A Delsarte–Yudin test of the axes through the 2-element subsets of 10 objects as a ground state of exp(−2r²) on ℝP⁸

N = 45 undirected axes in ℝ⁹ act as classical particles. Two at an angle θ have the distance r = sin θ. The energy E sums exp(−2r²) over all 990 pairs, and E₀ is its minimum. The candidate is the axes through the vectors in ℝ¹⁰ with 2 entries 8 and 8 entries −2, normalized, in the hyperplane of zero sum.

Bounds are rounded outwards (lower ones down, upper ones up). Unlike other decimals, differences from a bound (also as percentages) use its printed value.

Each has squared length 160. Moving j of the positive entries, in C(2, j) C(8, j) ways, lowers the dot product by 100j, so the inner product of the unit vectors is 1 − (5/8)j. For axes these inner products are squared.

With t = cos²θ, a pair has f(t) = exp(2t − 2). The zonal polynomials of ℝP⁸ are P₁ = (9t − 1)/8, P₂ = (143t² − 66t + 3)/80, P₃ = (221t³ − 195t² + 39t − 1)/64, … Decimals are calculated from unrounded values, and then rounded.
t | partners n | f | P₁ | P₂ | P₃
1/16 | 28 | 0.153355 | −7/128 | −29/4096 | 2989/262144
9/64 | 16 | 0.17929 | 17/512 | −2829/65536 | 0.019418
So E/N = ½ Σ n f = 3.58129. The candidate's structure factors S_k = 1 + Σ n P_k are S₁ = 0, S₂ = 455/4096, S₃ = 1.6299, so it's a 1-design. Any configuration's S_k are sums of squares, and for h = Σ c_k P_k,
2E/N = 45c₀ − h(1) + Σ n (f − h) + Σ_(k≥1) c_k S_k.
A bound needs h ≤ f and c₁, c₂, … ≥ 0.

Interpolating f at its own 1/16, 1/16, 9/64, 9/64 gives Newton coefficients 0.153355, 0.30671, 0.323328, 0.221223, and h = 0.176039 + 0.394849 P₁ + 0.25721 P₂ + 0.0640647 P₃. It proves E₀/N ≥ 3.5147, and misses the candidate by (c₂S₂ + c₃S₃)/2 ≈ 0.067.

With S₁ = 0 the 44 partners have the mean t = 1/11, so Jensen's inequality suggests a tangent there. At t = 1/11, f = 0.162321 and f′ = 0.324641, so the tangent is h = 0.168879 + 0.28857 P₁. The slack f − h = (t − 1/11)² f⁽²⁾(ξ)/2 is nonnegative, like every derivative of f. Hence E₀/N ≥ (45c₀ − h(1))/2 ≈ (45 × 0.168879 − 0.457449)/2, and
3.5710 ≤ E₀/N ≤ 3.5813.

These bounds differ by 0.0103, which is 3.5% of the 0.298 saved over random positions. Of the slack, 35.2% comes from t = 1/16 and 64.8% from t = 9/64. The candidate is not a ground state: numerical descent reaches a verified E/N ≤ 3.5771, which is below the candidate's E/N by 0.00419, or 41% of the gap. So 3.5710 ≤ E₀/N ≤ 3.5771.